Ground-state bootstrap of two coupled Kerr oscillators and one linear mode

Bosonic modes a, b and c have, with no cut-off on the number of quanta,
  H = a†²a² − a†a + b†²b² − b†b + 4c†c − (a†²b + b†a²) − (b†²c + c†b²).
Bound its lowest eigenvalue E₀ on both sides.

Bounds, including derived ones, are rounded outwards (lower ones down, upper ones up). Widths, growth factors and percentages come from the printed numbers, and keep two significant digits.

H conserves a†a + 2b†b + 4c†c. Means are taken in a ground state, averaged over all phase rotations that fix H and complex conjugation, so they are real. The equations of motion are
  [a, H] = 2a†a² − 2a†b − a
  [b, H] = 2b†b² − a² − 2b†c − b
  [c, H] = −b² + 4c
Stationarity, ⟨[O, H]⟩ = 0, gives
  O = b†a²: 4⟨a†b†a³⟩ − 2⟨b†²a²b⟩ + ⟨a†²a²⟩ + 2⟨c†a²b⟩ − 4⟨a†b†ab⟩ + ⟨b†a²⟩ − 2⟨b†b⟩ = 0
  O = c†b²: 4⟨b†c†b³⟩ − 2⟨c†a²b⟩ + ⟨b†²b²⟩ − 4⟨b†c†bc⟩ − 4⟨c†b²⟩ − 2⟨c†c⟩ = 0
No operator lowers the ground energy, so ⟨O†[H, O]⟩ ≥ 0:
  O = a: −2⟨a†²a²⟩ + 2⟨b†a²⟩ + ⟨a†a⟩ ≥ 0
  O = a†: 2⟨a†²a²⟩ − 2⟨b†a²⟩ + 3⟨a†a⟩ − 1 ≥ 0
  O = b: −2⟨b†²b²⟩ + ⟨b†a²⟩ + 2⟨c†b²⟩ + ⟨b†b⟩ ≥ 0
  O = b†: 2⟨b†²b²⟩ − ⟨b†a²⟩ − 2⟨c†b²⟩ + 3⟨b†b⟩ − 1 ≥ 0
  O = a†a: 4⟨b†a²⟩ ≥ 0
  O = a†b: 2⟨a†²b†a²b⟩ − 2⟨a†b†²ab²⟩ + ⟨a†b†a³⟩ − 2⟨b†²a²b⟩ + 2⟨a†c†ab²⟩ + 4⟨a†b†ab⟩ − 2⟨b†²b²⟩ + ⟨b†a²⟩ + 2⟨c†b²⟩ ≥ 0

A product of two consecutive integers is nonnegative, so it may be subtracted:
  H − 0.00496(a†a − 1)(a†a − 2) − 0.242(a†a − 2)(a†a − 3) − 0.00368(a†a − 3)(a†a − 4) − 0.327(b†b − 1)(b†b − 2) − 0.421(b†b − 2)(b†b − 3) = 0.74936a†²a² + 0.252b†²b² − (a†²b + b†a²) − (b†²c + c†b²) + 1.338b†b + 4c†c − 4.68608
This equals −4.68608 + Σ v†Gv, where the positive pivots of G's Gaussian elimination show that it is a sum of squares:
  v = (a², b), G = [0.74936, −1; −1, 1.338], pivots ≈ 0.75, 0.0035
    v†Gv = 0.74936a†²a² − (a†²b + b†a²) + 1.338b†b
  v = (b², c), G = [0.252, −1; −1, 4], pivots ≈ 0.25, 0.032
    v†Gv = 0.252b†²b² − (b†²c + c†b²) + 4c†c
So E₀ ≥ −4.68608. With squares only, the optimum has ⟨(a†a − 2)(a†a − 3)⟩ = −0.25, which no whole number of quanta allows. Imposing the sign of such products, near the mean numbers that diagonalization gives for the Kerr modes and their total, closes 7.2% of its distance from the best upper bound found below.

By themselves, squares O†O with O above weight 2 add nothing, since their leading terms can't cancel. They count in the rows that impose both ⟨O†O⟩ ≥ 0 and ⟨O†[H, O]⟩ ≥ 0, which do not use the products. The weights are 1 for a and b and 2 for c. The table has the least and greatest ⟨H⟩ that the constraints allow, for all O up to a weight, from exactly checked semidefinite duals. The width between them is relative to 1.03, the best upper bound's gain over the best coherent state, whose energy is about −2.795.

constraints | free moments | lower | upper | width | seconds
squares only | 8 | −4.732 | none | — | 0.06
squares and such products | 8 | −4.667 | none | — | 0.09
both, weight 2 | 13 | −4.732 | −0.427 | 4.2 | 0.1
both, weight 3 | 32 | −4.161 | −2.065 | 2.0 | 0.3
both, weight 4 | 60 | −3.873 | −2.977 | 0.87 | 0.8
both, weight 5 | 101 | −3.82390880 | −3.8189 | 0.0049 | 6

A trial state with 18 oscillator states a mode gives E₀ ≤ −3.82390879. With constraints left out at weight 5, each bound's distance from the opposite end of the best interval, [−3.82390880, −3.82390879], grows by the factor in brackets:

restriction | lower | upper
O above weight 2 only annihilates | −4.732 (×9.1×10⁷) | −0.573 (×650)
O above weight 2 has at most one creation operator | −3.890 (×6.6×10⁶) | −1.322 (×500)
no O above weight 2 mixes modes | −4.431 (×6.1×10⁷) | −0.858 (×590)
⟨O†[H, O]⟩ ≥ 0 only to weight 4, stationarity kept | −3.82467 (×76000) | −3.281 (×110)
⟨O†O⟩ only to weight 4 | −3.82432 (×41000) | −3.776 (×9.6)

With ⟨H⟩ at most the trial state's energy, the constraints bound other means, beside uncertified values.

mean of | certified at weight 5 | an optimum with squares only
a†a | [2.06136, 2.06138] | 2.48
b†b | [1.85619, 1.85620] | 2.06
c†c | [0.05656, 0.05657] | 0.14
a†²a² | [3.53172, 3.53173] | 3.68
a†b†ab | [3.26503, 3.26504] | 5.11

The best coherent state, rounded to a = 1.3, b = 1.3 and c = 0.4, gives E₀ ≤ −2.773. On the Fock states |0, 1, 1⟩, |0, 3, 0⟩, |2, 0, 1⟩, |2, 2, 0⟩, |4, 1, 0⟩,
  H = [3, −√6, −√2, 0, 0; −√6, 3, 0, −√6, 0; −√2, 0, 4, −√2, 0; 0, −√6, −√2, 0, −2√6; 0, 0, 0, −2√6, 7],
and the vector (0.21, 0.45, 0.22, 1, 0.46) gives E₀ ≤ −3.65. The ratio ⟨a†²a²⟩/⟨a†a⟩² is in [0.8311, 0.8312], so the number distribution is narrower than Poisson's. The covariance of a†a and b†b is negative, in [−0.56131, −0.56123].